A quantum dot of 19 unit cubes in three layers

Layer 1:
· · · A ·
· · B C ·
· · D E ·
· · F · ·

Layer 2:
· · · G ·
· · H I J
· · K L M
N O P Q ·

Layer 3:
· · · · ·
· · · · ·
· · R · S
· · · · ·

Layers are stacked along z, with x to the right and y up the page. Bound the lowest eigenvalue λ of the continuum −∇² in the union of A to S, with ψ = 0 on its surface. Then bound the probabilities of some well-occupied cubes.

Bounds, including those on probabilities, are rounded outwards (lower ones down, upper ones up). Gaps and the probabilities' ranges come from the printed bounds.

Enlarging the dot lowers λ, so the enclosing 5×4×3 box gives λ ≥ π²(1/25 + 1/16 + 1/9) ≥ 2.108. The ball of the same volume 19, with a radius just under 1.6554, lies lower too (Faber–Krahn), so λ ≥ π²/1.6554² ≥ 3.601. Along a wall-to-wall chord of length ℓ, the kinetic energy is at least π²/ℓ² per unit probability. Summed over the axis-parallel chords through a point, 1/ℓ² is 1/9 + 1/9 + 1/9 = 1/3 in K; 1/16 + 1/9 + 1/4 = 61/144 in I, L and P; 1/9 + 1/9 + 1/4 = 17/36 in D and H; 1/9 + 1/4 + 1/4 = 11/18 in B, C, E and M; 1/16 + 1/16 + 1 = 9/8 in Q; 1/16 + 1/4 + 1 = 21/16 in G; and no less in A, F, J, N, O, R and S. So λ ≥ π²/3 ≥ 3.289.

A plane section, which costs at least its own lowest level (certified separately), can replace two of the chords. Each cube then pays for its section and for the chord normal to it.

normal | sections and their lower bounds | a cheapest cube | λ ≥
x | BDFHKPR 3.26; ACEGILQ 3.49; JMS 9.58; N, O 19.73 | P: 3.26 + π²/16 | 3.87
y | DEKLMRS 4.45; BCHIJ 4.69; FNOPQ 8.03; AG 12.33 | L: 4.45 + π²/16 | 5.06
z | GHIJKLMNOPQ 2.55; ABCDEF 4.49; R, S 19.73 | K: 2.55 + π²/9 | 3.64

The inscribed 2×2×2 box BCDEHIKL gives λ ≤ 3π²/4 ≤ 7.403. A better trial state mixes the normalized ground states of four boxes, each extended by zero: u₁ on BCDEHIKL (2×2×2, level 7.403), u₂ on ACEGIL (1×3×2, level 13.44), u₃ on BDFHKP (1×3×2, level 13.44) and u₄ on HIJKLM (3×2×1, level 13.44). Where they overlap, (∫uᵢuⱼ, ∫∇uᵢ·∇uⱼ) is (0.486, 2.94) for u₁u₂, u₁u₃ and u₁u₄; (0.348, 1.63) for u₂u₄; (0.174, 0.812) for u₃u₄. These are rounded to the safe side, and ψ = 10u₁ + u₂ + u₃ + u₄ has ∫ψ² ≥ 133.204 and ∫|∇ψ|² ≤ 961.904, so λ ≤ 7.222.

Hersch's method gives each shared face its own number p, and adds p∫ψ² over that face to the energy on one side and −p∫ψ² on the other, which changes nothing in total. Each cube then separates into intervals with these Robin coefficients at their ends (∞ at walls), and λ is at least the lowest cube's level. The table gives each interval's two coefficients and its ground state, with rounded constants and coordinates measured within the cube, and adds up the exact levels, each rounded down.

cube | x ends: ground state | y | z | level ≥
A | (∞, ∞): sin(πx) | (−2.4, ∞): sinh(2.36(1−y)) | (∞, −0.2): sin(1.43z) | 9.86 − 5.56 + 2.05 = 6.35
B | (∞, −0.5): sin(1.17x) | (−0.1, ∞): sin(1.50(1−y)) | (∞, 0): sin(πz/2) | 1.35 + 2.26 + 2.46 = 6.07
C | (0.5, ∞): sin(1.84(1−x)) | (−0.2, 2.4): sin(0.982(1−y) + 0.39) | (∞, −0.4): sin(1.26z) | 3.37 + 0.96 + 1.59 = 5.92
D | (∞, 0.1): sin(1.63x) | (1.9, 0.1): sin(1.12y + 0.53) | (∞, −0.2): sin(1.43z) | 2.66 + 1.26 + 2.05 = 5.97
E | (−0.1, ∞): sin(1.50(1−x)) | (∞, 0.2): sin(1.69y) | (∞, −0.7): sin(0.921z) | 2.26 + 2.85 + 0.84 = 5.95
F | (∞, ∞): sin(πx) | (∞, −1.9): sinh(1.80y) | (∞, −1.2): sinh(0.790z) | 9.86 − 3.24 − 0.63 = 5.99
G | (∞, ∞): sin(πx) | (−2.6, ∞): sinh(2.57(1−y)) | (0.2, ∞): sin(1.69(1−z)) | 9.86 − 6.61 + 2.85 = 6.10
H | (∞, −0.3): sin(1.35x) | (−0.3, ∞): sin(1.35(1−y)) | (0, ∞): cos(πz/2) | 1.82 + 1.82 + 2.46 = 6.10
I | (0.3, 2.4): sin(1.30(1−x) + 0.50) | (−0.2, 2.6): sin(1.01(1−y) + 0.37) | (0.4, ∞): sin(1.79(1−z)) | 1.69 + 1.01 + 3.20 = 5.90
J | (−2.4, ∞): sinh(2.36(1−x)) | (−0.3, ∞): sin(1.35(1−y)) | (∞, ∞): sin(πz) | −5.56 + 1.82 + 9.86 = 6.12
K | (∞, 0.2): sin(1.69x) | (1.2, 0.3): cos(1.10y − 0.83) | (0.2, 3.7): sin(1.36(1−z) + 0.35) | 2.85 + 1.20 + 1.85 = 5.90
L | (−0.2, 1.9): sin(0.908(1−x) + 0.45) | (2.3, 0.2): sin(1.24y + 0.49) | (0.7, ∞): sin(1.92(1−z)) | 0.82 + 1.53 + 3.68 = 6.03
M | (−1.9, ∞): sinh(1.80(1−x)) | (∞, 0.3): sin(1.74y) | (∞, 3.7): sin(2.54z) | −3.24 + 3.03 + 6.45 = 6.24
N | (∞, −3.7): sinh(3.70x) | (∞, ∞): sin(πy) | (∞, ∞): sin(πz) | −13.66 + 9.86 + 9.86 = 6.06
O | (3.7, −3.7): exp(3.7x) | (∞, ∞): sin(πy) | (∞, ∞): sin(πz) | −13.69 + 9.86 + 9.86 = 6.03
P | (3.7, 0.6): sin(1.55x + 0.40) | (∞, −1.2): sinh(0.790y) | (1.2, ∞): sin(2.09(1−z)) | 2.38 − 0.63 + 4.37 = 6.12
Q | (−0.6, ∞): sin(1.05(1−x)) | (∞, −2.3): sinh(2.25y) | (∞, ∞): sin(πz) | 1.10 − 5.06 + 9.86 = 5.90
R | (∞, ∞): sin(πx) | (∞, ∞): sin(πy) | (−3.7, ∞): sinh(3.70(1−z)) | 9.86 + 9.86 − 13.66 = 6.06
S | (∞, ∞): sin(πx) | (∞, ∞): sin(πy) | (−3.7, ∞): sinh(3.70(1−z)) | 9.86 + 9.86 − 13.66 = 6.06

Hence λ ≥ 5.90, set by I, K and Q, which beats the planes' 5.06. Subdividing tightens this. Each row below uses the optimal p on its grid for the lower bound, and Rayleigh–Ritz with piecewise triquadratic functions for the upper one. Graded parts grow as 1:3:5 from both ends.

parts per side | numbers p | functions | lower | upper | gap/upper | time
1 | 27 | 57 | 5.99 | 6.62 | 9.5% | 8 ms
2 equal | 336 | 787 | 6.15 | 6.50 | 5.4% | 40 ms
4 equal | 3168 | 7911 | 6.29 | 6.46 | 2.6% | 0.6 s
4 graded | 3168 | 7911 | 6.33 | 6.45 | 1.9% | 0.7 s
6 graded | 11232 | 28667 | 6.385 | 6.442 | 0.88% | 6.6 s

Add a potential ±v where the ground state has probability P. As a trial state it gives λ(±v) ≤ λ ± vP, so with λ ≤ 6.442, Hersch's lower bounds on λ(+v) and λ(−v) confine P.

place | v | λ(+v) ≥ | λ(−v) ≥ | proved range of P | best trial state
L | 2 | 6.628 | 5.959 | 9.3% to 24.2% | 16.2%
K | 2 | 6.607 | 5.974 | 8.2% to 23.4% | 15.5%
I | 2 | 6.580 | 6.007 | 6.9% to 21.8% | 14.0%